The spinless Salpeter equation for a particle of mass 1 in a half-screened charge

In the continuum in three dimensions (ħ = c = 1), H = √(p² + 1) + V(r), with V = −0.225(1 + e^(−0.2r))/r. Bound the lowest level E for ℓ = 0, 1 and 2. Gaps are relative to the binding energy below 1.

Bounds are rounded outwards (lower ones down, upper ones up); those from the best φ have an extra margin of 10⁻⁸. Gaps and other percentages come from the printed numbers.

Two local substitutes for the root give lower bounds. One is Herbst's inequality, which in the sector ℓ is |p| ≥ C/r with C = 2Γ(ℓ/2 + 1)²/Γ(ℓ/2 + ½)². It's applied after √(p² + 1) ≥ s|p| + √(1 − s²) for any s in [0, 1]. The other uses that the square root is operator monotone: for any φ(r), 1 + p² ≥ M = 1 + φ′ + (2ℓ + 2)φ/r − φ², so H ≥ V + √M if M ≥ 0. From above, the root lies below each tangent (1 + p² + μ²)/(2μ), which gives a Schrödinger operator, and Ritz's method can take it exactly in momentum space. All bounds are proved in interval arithmetic. Brackets show the gap to the best bound on the other side.

For ℓ = 0, where the binding energy is about 0.0928 (uncertified):
- With C = 2/π and s = 0.71, V + 0.71C/r ≥ 0, with its minimum at r → ∞, and the mass adds about 0.70420, so E ≥ 0.704 (220%).
- φ = 0.315/r + 0.49r/√(0.01 + r²) gives M = 0.215775/r² + 1 + 1.1613/√(0.01 + r²) − 0.2401r²/(0.01 + r²) − 0.49r²/(0.01 + r²)^(3/2) and E ≥ 0.8705 (41%), tightest at r ≈ 0.55 and ∞.
- φ = 0.317/r + 0.474r/√(0.01 + r²) + 0.049r e^(−0.5r) gives M = 0.216511/r² + 1 + 1.121484/√(0.01 + r²) + 0.115934e^(−0.5r) − 0.0245r e^(−0.5r) − 0.224676r²/(0.01 + r²) − 0.046452r²e^(−0.5r)/√(0.01 + r²) − 0.474r²/(0.01 + r²)^(3/2) − 0.002401r²e^(−r) and E ≥ 0.8801 (31%), tightest at r ≈ 0.49, 2.9 and ∞.
- The best φ solves a Klein–Gordon problem: a validated node count shows 1 + p² ≥ max(0.8846 − V, 0)², so E ≥ 0.8846 (26%).
- The nonrelativistic tangent μ = 1 adds 1 to the level of p²/2 + V, at most −0.06803, so E ≤ 0.9320 (51%).
- The tangent μ = 1.11 adds about 1.00545 to the level of p²/2.22 + V, at most −0.07822, so E ≤ 0.9273 (46%).
- The radial function e^(−0.59r) has ⟨V⟩ = −243139/1058000 ≈ −0.22981 and ⟨p²⟩ = 0.3481, so Jensen's inequality would put its kinetic term below 1.16108. Its momentum density, ∝ p²/(p² + 0.3481)⁴, gives about 1.14610, so E ≤ 0.9163 (34%).
- Polynomials of 4, 6 and 8 terms times e^(−1.2r) give E ≤ 0.91241, 0.90926 and 0.90858 (1.6 s).
So 0.8846 ≤ E ≤ 0.90858, a gap of 26%. The last Ritz step gained 2.8% of that.

For ℓ = 1, where the binding energy is about 0.00810 (uncertified):
- With C = π/2 and s = 0.29, V + 0.29C/r ≥ 0, with its minimum at r → ∞, and the mass adds about 0.957027, so E ≥ 0.9570 (431%).
- φ = 1.5/r gives M = 2.25/r² + 1 and E ≥ 0.98194 (123%), tightest at r ≈ 5.8.
- φ = 0.16/r + 9.1/(50 + r) gives M = 0.4544/r² + 1 + 33.488/(r(50 + r)) − 91.91/(50 + r)² and E ≥ 0.99153 (4.6%), tightest at r ≈ 15.
- φ = 0.07/r + 11.3/(50 + r) − 0.00759r e^(−0.1r) gives M = 0.2051/r² + 1 − 0.0368874e^(−0.1r) + 0.000759r e^(−0.1r) − 0.0000576081r²e^(−0.2r) + 43.618/(r(50 + r)) + 0.171534r e^(−0.1r)/(50 + r) − 138.99/(50 + r)² and E ≥ 0.991826 (0.98%), tightest at r ≈ 6.8 and 20.
- The best φ gives E ≥ 0.9918987 (0.079%).
- The nonrelativistic tangent μ = 1 adds 1 to the level of p²/2 + V, at most −0.00789035, so E ≤ 0.9921097 (2.6%).
- The tangent μ = 1.012 adds about 1.00007115 to the level of p²/2.024 + V, at most −0.00802869, so E ≤ 0.9920425 (1.8%).
- The radial function r e^(−0.16r) has ⟨V⟩ = −293913/14280500 ≈ −0.02058142 and ⟨p²⟩ = 0.0256, so Jensen's inequality would put its kinetic term below 1.01271912. Its momentum density, ∝ p⁴/(p² + 0.0256)⁶, gives about 1.01262274, so E ≤ 0.9920414 (1.8%).
- Polynomials of 4, 6 and 8 terms times r e^(−0.25r) give E ≤ 0.9919505, 0.9919076 and 0.9919051 (1.7 s).
So 0.9918987 ≤ E ≤ 0.9919051, a gap of 0.079%. The last Ritz step gained 39% of that.

For ℓ = 2, where the binding energy is about 0.00286 (uncertified):
- With C = 8/π and s = 0.18, V + 0.18C/r ≥ 0, with its minimum at r → ∞, and the mass adds about 0.983667, so E ≥ 0.9836 (473%).
- φ = 2.5/r gives M = 6.25/r² + 1 and E ≥ 0.99590 (43%), tightest at r ≈ 27.
- φ = 0.66/r + 0.0758r/(10 + r) gives M = 2.8644/r² + 1 + 0.430544/(10 + r) − 0.0758r/(10 + r)² − 0.00574564r²/(10 + r)² and E ≥ 0.997117 (0.79%), tightest at r ≈ 31.
- φ = 0.631/r + 0.0756r/(10 + r) + 0.0000665r e^(−0.02r) gives M = 2.756839/r² + 1 + 0.000381577e^(−0.02r) − 0.00000133r e^(−0.02r) − 0.00000000442225r²e^(−0.04r) + 0.4337928/(10 + r) − 0.0000100548r²e^(−0.02r)/(10 + r) − 0.0756r/(10 + r)² − 0.00571536r²/(10 + r)² and E ≥ 0.9971354 (0.15%), tightest at r ≈ 14 and 51.
- The best φ gives E ≥ 0.997139602 (0.0012%).
- The nonrelativistic tangent μ = 1 adds 1 to the level of p²/2 + V, at most −0.0028516870, so E ≤ 0.997148313 (0.30%).
- The tangent μ = 1.003 adds about 1.0000044865 to the level of p²/2.006 + V, at most −0.0028606760, so E ≤ 0.997143811 (0.15%).
- The radial function r² e^(−0.078r) has ⟨V⟩ ≈ −0.0058914194 and ⟨p²⟩ = 0.006084, so Jensen's inequality would put its kinetic term below 1.0030373872. Its momentum density, ∝ p⁶/(p² + 0.006084)⁸, gives about 1.0030337611, so E ≤ 0.997142342 (0.096%).
- Polynomials of 4, 6 and 8 terms times r² e^(−0.12r) give E ≤ 0.997144250, 0.997139738 and 0.997139637 (1.8 s).
So 0.997139602 ≤ E ≤ 0.997139637, a gap of 0.0012%.

The step from ℓ = 0 to ℓ = 1 is therefore between 0.083 and 0.108.